Ising model on the bcc lattice, with J₁, J₂, J₅ and J₆

The infinite bcc lattice consists of the integer points (x, y, z) with all three coordinates even or all odd, with metric R² = x² + y² + z². Each site has a spin σ = ±1, and H = Σ J σᵢσⱼ, counting each pair once, with couplings labelled by symmetry class.

class | R² | example | pairs per site
1 | 3 | (0,0,0) to (1,1,1) | 4
2 | 4 | (0,0,0) to (2,0,0) | 3
5 | 12 | (0,0,0) to (2,2,2) | 4
6 | 16 | (0,0,0) to (4,0,0) | 3

Bound the ground-state energy per site, E₀, for (J₁, J₂, J₅, J₆) = (8, 7, −1, 1), (2, 1, 1, 1) and (6, −1, 6, 3).

With spatial averages C = ⟨σᵢσⱼ⟩, the energy per site is E = 4J₁C₁ + 3J₂C₂ + 4J₅C₅ + 3J₆C₆. An inequality that holds in every state of a small cluster can be averaged over all the cluster's symmetry images. That makes it a linear constraint on these moments in any configuration, periodic or not. Below, a, b, c, … are the values on a cluster's sites, in order, and brackets give the classes of their pairs. Each step adds a constraint that the last optimum violates, and minimizes E again. The steps were picked from a wider search, with the final certificate known.

For (8, 7, −1, 1), E = 32C₁ + 21C₂ − 4C₅ + 3C₆. Term by term, E ≥ −60 at the moments (C₁, C₂, C₅, C₆) = (−1, −1, 1, −1).
On the triangle a (0,0,0), b (2,0,0), c (1,1,1) [ac, bc in class 1; ab in 2], ⟨(a+b+c)²⟩ = 3 + 4C₁ + 2C₂ ≥ 1, as the sum is odd, so L₁ = 1 + 2C₁ + C₂ ≥ 0. It was −2 at the last optimum; now linear programming gives E ≥ −28 at (0, −1, 1, −1).
On the straight row a (−2,0,0), b (0,0,0), c (2,0,0) [ab, bc in 2; ac in 6], (a+b+c)² ≥ 1 gives L₂ = 1 + 2C₂ + C₆ ≥ 0. It was −2; now E ≥ −23 at (−1/2, 0, 1, −1).
On (−2,0,0), (2,0,0), (0,2,2) [ac, bc in 5; ab in 6], (a+b−c)² ≥ 1 gives L₃ = 1 − 2C₅ + C₆ ≥ 0. It was −2; now E ≥ −22 at (0, −1, 1, 1).
On the tetrahedron a (2,2,0), b (0,0,2), c (0,0,0), d (2,0,0) [bc, cd, da in 2; ab in 5], one of a = b, b ≠ c, c ≠ d, d ≠ a must fail. Their failure rates obey (1 − C₅)/2 + 3(1 + C₂)/2 ≥ 1, or L₄ = 2 + 3C₂ − C₅ ≥ 0. It was −2; now E ≥ −41/2 at (−1/4, −1/2, 1/2, 0).
On a (0,0,0), b (2,0,0), c (0,2,0), d (1,1,1), e (0,0,2), f (2,2,2) [ad, bd, cd, de, df in 1; ab, ac, ae in 2; bc, be, bf, ce, cf, ef in a further class 3, with R² = 8; af in 5], ⟨(2a+b+c+d+e−f)²⟩ = 9 + 8C₁ + 12C₂ − 4C₅ ≥ 1, so L₅ = 2 + 2C₁ + 3C₂ − C₅ ≥ 0. It was −1/2; now E ≥ −20 at (−1/3, −1/3, 1/3, −1/3).
On a (−2,0,0), b (0,0,0), c (2,0,0), d (0,2,0), e (−1,−1,1), f (1,−1,1), g (−1,1,1), k (1,1,1), l (0,0,2), m (0,2,2), add these lines, whose means follow the arrows:
  4(gl + kl) + 3(be + bf + bg + bk) + 2(ae + cf + dg + dk + el + fl + gm + km) → 36C₁
  4bl + 3(ab + bc + gk) + 2(dm + eg + fk + lm) + ef → 22C₂
  −2(am + cm) → −4C₅
  3ac → 3C₆
  2dl + ek + fg − 2(ad + cd) → 0, in class 3
  af + ce − (ak + cg) → 0, in a further class 4, with R² = 11
Over 2¹⁰ states the least sum is −15, so L₆ = 15 + 36C₁ + 22C₂ − 4C₅ + 3C₆ ≥ 0. It was −20/3; now E ≥ −185/13 at (−1/13, −6/13, 6/13, −1/13).
On a (1,1,−1), b (0,0,0), c (2,0,0), d (0,2,0), e (2,2,0), f (−1,1,1), g (1,1,1) [ab, ac, ad, ae, bf, bg, cg, df, dg, eg in 1; ag, bc, bd, ce, de, fg in 2; af, be, cd in 3; cf, ef in 4], ⟨(a+b+c+d+e+f+g)²⟩ = 7 + 20C₁ + 12C₂ + 6C₃ + 4C₄ ≥ 1, so 3 + 10C₁ + 6C₂ + 3C₃ + 2C₄ ≥ 0. On a (−2,0,0), b (2,0,0), c (0,2,0), d (−1,1,1), e (1,1,1), f (0,0,2), g (0,2,2) [ad, be, cd, ce, df, dg, ef, eg in 1; cg, de, fg in 2; ac, af, bc, bf, cf in 3; ae, bd in 4; ag, bg in 5; ab in 6], ⟨(c+d+e+f+g−a−b)²⟩ = 7 + 8C₁ + 6C₂ − 4C₅ + 2C₆ − 6C₃ − 4C₄ ≥ 1, so 3 + 4C₁ + 3C₂ − 2C₅ + C₆ − 3C₃ − 2C₄ ≥ 0. Adding these two cancels C₃ and C₄ and leaves L₇ = 6 + 14C₁ + 9C₂ − 2C₅ + C₆ ≥ 0. It was −3/13; now E ≥ −14 at (−2/11, −3/11, 3/11, −5/11).
The certificate is E + 14 = (1/2)L₂ + (1/2)L₆ + L₇, in which no term is negative. From above, a search of periodic cells suggests σ = −1 only where x + y + z ≡ 0, 1 mod 4 (4-site cell, B32 order). Per cell 8 of 16, 12 of 12, 16 of 16 and 0 of 12 pairs are antiparallel, and the moments are (0, −1, −1, 1), so E₀ = −14.
Relative to the ordering energy (a uniformly random configuration’s energy minus this one’s), 14, the gap went 329%, 100%, 64%, 57%, 46%, 43%, 1.6%, 0, and dropping one constraint reopens it to 4.8% (L₂), 7.1% (L₆) or 1.6% (L₇). The simpler choice of σ = −1 only where x ≡ 0 mod 2 (2-site cell, B2 order) has moments (−1, 1, 1, 1), so the certificate's nonzero term is L₂ = 4, and it lies (1/2)·4 = 2 above the lower bound.

For (2, 1, 1, 1), E = 8C₁ + 3C₂ + 4C₅ + 3C₆. With L₁ to L₇, E ≥ −12 at (−1, 1, −1, −1).
On (0,0,0), (1,1,1), (2,2,2) [ab, bc in 1; ac in 5], (a+b+c)² ≥ 1 gives L₈ = 1 + 2C₁ + C₅ ≥ 0. It was −2; now E ≥ −7 at (−4/11, 0, −3/11, −1).
On the sites of L₃, (a+b+c)² ≥ 1 gives L₉ = 1 + 2C₅ + C₆ ≥ 0. It was −6/11; now E ≥ −68/11 at (−1/2, 3/11, 0, −1).
On a (1,−1,−1), b (0,2,0), c (2,2,0), d (−1,1,1), e (1,1,1), f (3,1,1), g (0,0,2), k (2,0,2) [bd, be, ce, cf, dg, eg, ek, fk in 1; bc, de, ef, gk in 2; ae, bg, ck in 3; ab, ac, ag, ak, bf, cd, dk, fg in 4; ad, af, bk, cg in 5; df in 6], ⟨(b+c+d+2e+f+g+k−a)²⟩ = 11 + 24C₁ + 12C₂ + 2C₆ ≥ 1, so L₁₀ = 5 + 12C₁ + 6C₂ + C₆ ≥ 0. It was −4/11; now E ≥ −6 at (−1/2, 1/3, 0, −1).
On the sites of L₂, (a−b+c)² ≥ 1 gives L₁₁ = 1 − 2C₂ + C₆ ≥ 0. It was −2/3; now E ≥ −40/7 at (−3/7, 1/7, −1/7, −5/7).
On a (0,−2,0), b (−2,0,0), c (0,0,0), d (2,0,0), e (0,2,0), f (0,−2,2), g (−2,0,2), k (2,0,2), l (0,2,2), add:
  −2(ac + bc + cd + ce) → −8C₂
  ag + ak + bf + bl + df + dl + eg + ek → 8C₅
  2(ae + bd) + fl + gk → 6C₆
  ab + ad + be + de − (cf + cg + ck + cl) → 0, in class 3
Over 2⁹ states the least sum is −6, so L₁₂ = 3 − 4C₂ + 4C₅ + 3C₆ ≥ 0. It was −2/7; now E ≥ −17/3 at (−1/3, 0, 0, −1).
On a (0,0,−2), b (2,0,−2), c (−1,−1,−1), d (1,−1,−1), e (−1,1,−1), f (1,1,−1), g (0,−2,0), k (2,−2,0), l (0,0,0), m (2,0,0), o (0,2,0), p (2,2,0), r (−1,−1,1), s (1,−1,1), t (−1,1,1), u (1,1,1), v (0,0,2), w (2,0,2), add:
  6(cl + dl + el + fl + lr + ls + lt + lu) + 4(ac + ad + ae + af + cg + dg + eo + fo + gr + gs + ot + ou + rv + sv + tv + uv) + 2(dm + fm + ms + mu) + bd + bf + dk + fp + ks + pu + sw + uw → 128C₁
  9(al + gl + lo + lv) + 2(cd + ce + cr + df + ds + ef + et + fu + rs + rt + su + tu) + bm + km + mp + mw → 64C₂
  ak + ap + bg + bo + gw + kv + ow + pv → 8C₅
  6(av + go) + 2(bw + kp) → 16C₆
  cf + cs + de + dr + eu + ft + ru + st − (am + bl + gm + kl + lp + lw + mo + mv) → 0, in class 3
  ar + as + at + au + co + cv + do + dv + eg + ev + fg + fv + gt + gu + or + os − (bc + be + ck + ep + kr + pt + rw + tw) − 2(cm + em + mr + mt) → 0, in class 4
Over 2¹⁸ states the least sum is −56, so L₁₃ = 7 + 16C₁ + 8C₂ + C₅ + 2C₆ ≥ 0. It was −1/3; now E ≥ −11/2 at (−2/5, 1/10, −1/5, −3/5).
The certificate is E + 11/2 = (5/4)L₉ + (1/4)L₁₂ + (1/2)L₁₃. Take σ = −1 only at (0,0,0), (2,0,0), (0,2,0), (2,2,0), (−1,1,1), (−1,3,1), (1,3,1), (0,−2,2), (0,0,2), (2,0,2), (2,2,2), (−1,1,3), (1,1,3), (−1,3,3), (1,3,3), (1,1,5), with periods (4,4,0), (4,0,4), (0,4,4) (32-site cell). Per cell 84 of 128, 48 of 96, 64 of 128 and 96 of 96 pairs are antiparallel, and the moments are (−5/16, 0, 0, −1), so E₀ = −11/2.
Relative to the ordering energy, 11/2, the gap went 118%, 27%, 12%, 9.1%, 3.9%, 3.0%, 0, and dropping one constraint reopens it to 15% (L₉), 1.4% (L₁₂) or 3.0% (L₁₃). The simpler choice of σ = −1 only where x + y − z ≡ 0, 1, 3, 6 mod 8 (8-site cell) has moments (−1/4, 0, 0, −1), so the certificate's nonzero term is L₁₃ = 1, and it lies (1/2)·1 = 1/2 above the lower bound.

For (6, −1, 6, 3), E = 24C₁ − 3C₂ + 24C₅ + 9C₆. With L₁ to L₁₃, E ≥ −201/10 at (−2/5, 1/10, −1/5, −3/5).
On a (−2,0,0), b (2,0,0), c (1,1,1), d (0,−2,2), e (0,2,2) [bc, ce in 1; ac, cd in 4; ad, ae, bd, be in 5; ab, de in 6], ⟨(a+b+c+d+e)²⟩ = 5 + 4C₁ + 8C₅ + 4C₆ + 4C₄ ≥ 1, so 1 + C₁ + 2C₅ + C₆ + C₄ ≥ 0. On a (2,0,0), b (0,2,0), c (−1,−1,1), d (1,1,1), e (2,0,2), f (0,2,2) [ad, bd, de, df in 1; ae, bf in 2; ab, cd, ef in 3; ac, bc, ce, cf in 4; af, be in 5], ⟨(a+b−c+2d+e+f)²⟩ = 9 + 16C₁ + 4C₂ + 4C₅ − 8C₄ ≥ 1, so 2 + 4C₁ + C₂ + C₅ − 2C₄ ≥ 0. Adding these two with weights 2 and 1 cancels C₄ and leaves L₁₄ = 4 + 6C₁ + C₂ + 5C₅ + 2C₆ ≥ 0. It was −1/2; now E ≥ −96/5 at (−3/10, 1/5, −2/5, −1/5).
On a cluster of 16 sites, optimized weights (not listed), checked on all 2¹⁶ states, give L₁₅ = 47 + 48C₁ − 12C₂ + 66C₅ + 31C₆ ≥ 0. It was −12/5; now E ≥ −204/11 at (−5/11, 13/55, −1/11, −29/55).
The certificate is E + 204/11 = (51/11)L₈ + (3/11)L₁₄ + (3/11)L₁₅. Take σ = −1 only at (1,1,−1), (−2,0,0), (0,0,0), (2,0,0), (−2,2,0), (0,2,0), (3,1,1), (1,3,1), (3,3,1), (0,0,2), (2,0,2), (−1,1,3), (−1,3,3), (1,3,3), (0,0,4), (1,1,5), with periods (4,4,0), (4,0,4), (0,4,4) (32-site cell). Per cell 80 of 128, 44 of 96, 80 of 128 and 72 of 96 pairs are antiparallel, and the moments are (−1/4, 1/12, −1/4, −1/2), so −204/11 ≤ E₀ ≤ −67/4. The gap, (51/11)·(1/4) + (3/11)·(1/3) + (3/11)·2 = 79/44, comes from L₈ = 1/4, L₁₄ = 1/3 and L₁₅ = 2. The search did not close it.
Relative to the ordering energy, 67/4, the gap went 20%, 15%, 11%, and dropping one constraint widens it to 41% (L₈) or 15% (L₁₅). Dropping another loses only 0.67% (L₁₄) of that energy. The simpler choice of σ = −1 only where 3x − z ≡ 0, 2 mod 8 (4-site cell) has moments (−1/2, 1/3, 0, −1/3), so the certificate's nonzero terms are L₁₄ = 2/3 and L₁₅ = 26/3, and it lies (3/11)·(2/3) + (3/11)·(26/3) = 28/11 above the lower bound.

The searches whose results were kept took 1 s.